Inner projections for two particles on a 4-sphere, with softened dipolar repulsion

Two spin-½ fermions on the surface of a 4-sphere in ℝ⁵ have H = −½(∇₁² + ∇₂²) + V, with V = 3/(1 + r³) along the chord r, for unit radius. E is the second level of symmetry ³P°, whose states are functions of r times z₁ − z₂.

Bounds are rounded outwards (lower ones down, upper ones up). Gaps come from the printed numbers.

Write the state as f(r) times the free state with orbital momenta 0 and 1. On f, H = 2 + K + V, and means ⟨…⟩ have the weight r⁵(4 − r²) on [0, 2]. Here Krᵏ = ¼k(k + 8) rᵏ − k(k + 4) rᵏ⁻², so Kr² = −12 + 5r² and Kr³ = −21r + (33/4)r³. Its levels are 0, 5, 12, 21, … ⟨Krᵏ⟩ = 0 and ⟨r⟩ = 32/21 give ⟨r²⟩ = 12/5, ⟨r³⟩ = 128/33, ⟨r⁴⟩ = 32/5, ⟨r⁵⟩ = 1536/143, ⟨r⁶⟩ = 128/7, ⟨r⁷⟩ = 2048/65, ⟨r⁸⟩ = 384/7 and ⟨r⁹⟩ = 8192/85.

Schwarz's inequality gives V ≥ |g⟩⟨g|/⟨g²/V⟩ for any g. Choosing g = (K − ε)f makes this weaker repulsion solvable: it lifts as many of K's levels above ε as the quadratic form G = ⟨fg⟩ + ⟨g²/V⟩ has negative directions. Try f = 1 − (5/12)r², with Kf = 5 − (25/12)r² and 1/V = (1 + r³)/3:
⟨f²⟩ = ⟨1 − (5/6)r² + (25/144)r⁴⟩ = 1 − 2 + 10/9 = 1/9
⟨(1 + r³)f²⟩ = ⟨1 − (5/6)r² + r³ + (25/144)r⁴ − (5/6)r⁵ + (25/144)r⁷⟩ = 655/1287.
So G = (655/3861)(ε − 5)² − (1/9)(ε − 5), negative from 5.000 to 5.655. Hence E − 2 ≥ 5.654.

At ε = 5.966, one of two levels must be lifted:
f = 1 − 0.18r² − 0.14r³
g = −3.806 + 2.94r + 0.17388r² − 0.31976r³
⟨fg⟩ ≈ ⟨−3.806 + 2.94r + 0.85896r² − 0.31612r³ − 0.4428984r⁴ + 0.0332136r⁵ + 0.0447664r⁶⟩ ≈ −0.149867
⟨g²/V⟩ ≈ ⟨4.8285453 − 7.45976r + 2.4400085r² + 5.9806878r³ − 8.0764115r⁴ + 2.4029419r⁵ + 1.1862247r⁶ − 0.61665152r⁷ − 0.037066579r⁸ + 0.034082153r⁹⟩ ≈ 0.149769.
G ≈ −0.000098 < 0, so E − 2 ≥ 5.966. Bazley's projection on 2, 3, 4, 8 and 16 of K's eigenfunctions gives 5.780, 5.950, 5.9695, 5.9709421 and 5.970946280.

Building f from the first n of 1, r², r³, …, with Rayleigh–Ritz in the same, encloses E − 2. Gaps are relative to V's shift of this level, about 0.971.
n | lower | upper | gap | time
3 | 5.9666 | 5.9712 | 0.47% | 10 ms
4 | 5.97041 | 5.97098 | 0.059% | 20 ms
6 | 5.9709373 | 5.9709465 | 0.00095% | 30 ms
8 | 5.97094548 | 5.97094630 | 8.4×10⁻⁵% | 40 ms
12 | 5.97094628009 | 5.97094628024 | 1.5×10⁻⁸% | 70 ms
So 7.97094628009 ≤ E ≤ 7.97094628024.